Density-matrix conditions for an acyclic C₁₂H₁₄ non-Kekulé diradical in the Hubbard model

The molecule is C₁₂H₁₄, with the SMILES [CH2]C=C(C=C)C(=CC=C)C([CH2])=C. Its 12 carbons, numbered in that order, have one π orbital each, and the 11 bonds are 1–2–3–4–5, 6–7–8–9, 10–11, 3–6, 6–10 and 10–12. The Hamiltonian is H = −t Σ hᵢⱼ + U Σ nᵢ↑nᵢ↓, where hᵢⱼ = Σσ (c†ᵢσ cⱼσ + h.c.) hops along a bond. Here t = 1 and U = 4, so energies are in units of t.

We bound E₀, the lowest energy of this finite lattice model with 12 π electrons and any spin, by minimizing ⟨H⟩ under conditions that every two-electron density matrix obeys. The dual solutions are verified in interval arithmetic.

Bounds are rounded outwards (lower ones down, upper ones up, after a tiny safety margin that can shift even round values). Gaps, gains and their percentages come from the printed numbers.

The Hückel levels are ±2.236, ±1.618, ±1.414, ±1, ±0.618 and 0 (twice), so 12 free electrons leave an open shell, with two in the two orbitals at 0. The best determinant found, which breaks spin symmetry with |n↑ − n↓| up to 0.89, gives E₀ ≤ −5.107 and a Lanczos vector of spin 0 over 853,776 determinants gives E₀ ≤ −6.283, a correlation energy of 1.176.

Averaged over spin rotations and the four permutations of the atoms that preserve H, the one- and two-electron density matrices have 2415 distinct entries, which fix ⟨H⟩ and are tied by ⟨Σnᵢ⟩ = 12 and ⟨c†c(Σnᵢ − 12)⟩ = 0. Condition D asks for ⟨A†A⟩ ≥ 0 for every combination A of products cc, which gives blocks of 78 singlet and 66 triplet pairs. Alone, it lets all 66 electron pairs take the ground state of two electrons with the one-body terms divided by 11. That energy is at least −0.3598 for a singlet and −0.3504 for a triplet, so E₀ ≥ 66×(−0.3598) = −23.7468. This puts 9.92 electrons in one orbital.

Q does the same for c†c†, and G for c†c less a constant, with 144 charge and 144 spin operators. T1 and T2 ask for ⟨A†A + AA†⟩ ≥ 0 with A made of ccc or of c†cc, in which three-electron terms cancel. Here their terms lie on at most two atoms or on one of the 13 connected triples. Symmetry splits the blocks further.

conditions | largest block | seconds | E₀ ≥ | gap/correlation energy
DQ | 49 | 5.3 | −9.582 | 281%
DG | 86 | 16 | −6.802 | 44%
DQG | 86 | 18 | −6.739 | 39%
DQG + T1 | 95 | 23 | −6.579 | 25%
DQG + T2 terms within a bond | 86 | 18 | −6.739 | 39%
DQG + T2 terms on any two atoms | 240 | 29 | −6.509 | 19%
DQG + T1 + T2 | 294 | 43 | −6.445 | 14%

The optima found violate the missing conditions by these lowest eigenvalues, for A with a unit vector of coefficients over distinct products of spin orbitals.

optimum | Q (singlet, triplet) | G (charge, spin) | T1 (spin ½, 3/2) | T2 (spin ½, 3/2)
D | −4.7, −4.7 | −18, −50 | −4.0, −3.3 | −28, −27
DQ | imposed | −0.91, −0.68 | −0.12, −0.068 | −0.87, −0.76
DG | −0.068, −0.011 | imposed | −0.049, −0.029 | −0.070, −0.035
DQG | imposed | imposed | −0.017, −0.028 | −0.037, −0.035
DQG + T1 | imposed | imposed | imposed | −0.043, −0.025

A most violated T2 operator at the DQG optimum has 30%, 66% and 4% of its weight on one, two and three atoms. Of the 0.294 that T1 and T2 gain together, T1 alone brings 54% and T2 within bonds 0%. Taking one block out of DQG lowers its unrounded bound by 0.369 for G's spin block, 0.143 for G's charge block, 0.058 for D's singlets and 0.058 for Q's singlets, and by under 0.001 for D's triplets or Q's triplets. Some of the uncertified optimal moments compare with the symmetry-averaged trial state's as follows.

moment | DQ | DQG | all five | trial state
⟨n₁↑n₁↓⟩ | 0.043 | 0.065 | 0.069 | 0.070
⟨n₂↑n₂↓⟩ | 0.051 | 0.095 | 0.099 | 0.100
⟨n₃↑n₃↓⟩ | 0.049 | 0.099 | 0.113 | 0.114
⟨n₆↑n₆↓⟩ | 0.057 | 0.106 | 0.116 | 0.121
⟨n₇↑n₇↓⟩ | 0.047 | 0.085 | 0.093 | 0.095
⟨h₁₂⟩ | 1.492 | 1.213 | 1.224 | 1.251
⟨h₂₃⟩ | 0.788 | 0.827 | 0.804 | 0.764
⟨h₃₆⟩ | 0.932 | 0.859 | 0.884 | 0.862
⟨h₆₇⟩ | 1.159 | 0.981 | 0.989 | 0.989
⟨h₆,₁₀⟩ | 0.561 | 0.720 | 0.721 | 0.672
⟨S₁·S₂⟩ | −1.357 | −0.512 | −0.492 | −0.510
⟨S₂·S₃⟩ | −0.479 | −0.237 | −0.226 | −0.196
⟨S₃·S₆⟩ | −0.590 | −0.241 | −0.254 | −0.240
⟨S₆·S₇⟩ | −0.864 | −0.325 | −0.322 | −0.320
natural occupation 5 | 1.845 | 1.589 | 1.570 | 1.577
natural occupation 6 | 1.000 | 1.000 | 1.000 | 1.000
natural occupation 7 | 1.000 | 1.000 | 0.999 | 1.000
natural occupation 8 | 0.154 | 0.411 | 0.432 | 0.423

As U varies, the first three rungs give these lower bounds.

U | best determinant | trial spin | E₀ ≤ | DQ | DG | DQG | last gap/correlation energy
−4 | −29.107 | 0 | −30.283 | −264.001 | −30.846 | −30.739 | 39%
1 | −10.986 | 0 | −11.203 | −12.005 | −11.289 | −11.272 | 32%
2 | −8.411 | 0 | −9.133 | −10.967 | −9.383 | −9.340 | 29%
4 | −5.107 | 0 | −6.283 | −9.582 | −6.802 | −6.739 | 39%
8 | −2.699 | 0 | −3.607 | −7.897 | −4.229 | −4.183 | 63%
16 | −1.368 | 0 | −1.881 | −6.048 | −2.350 | −2.334 | 88%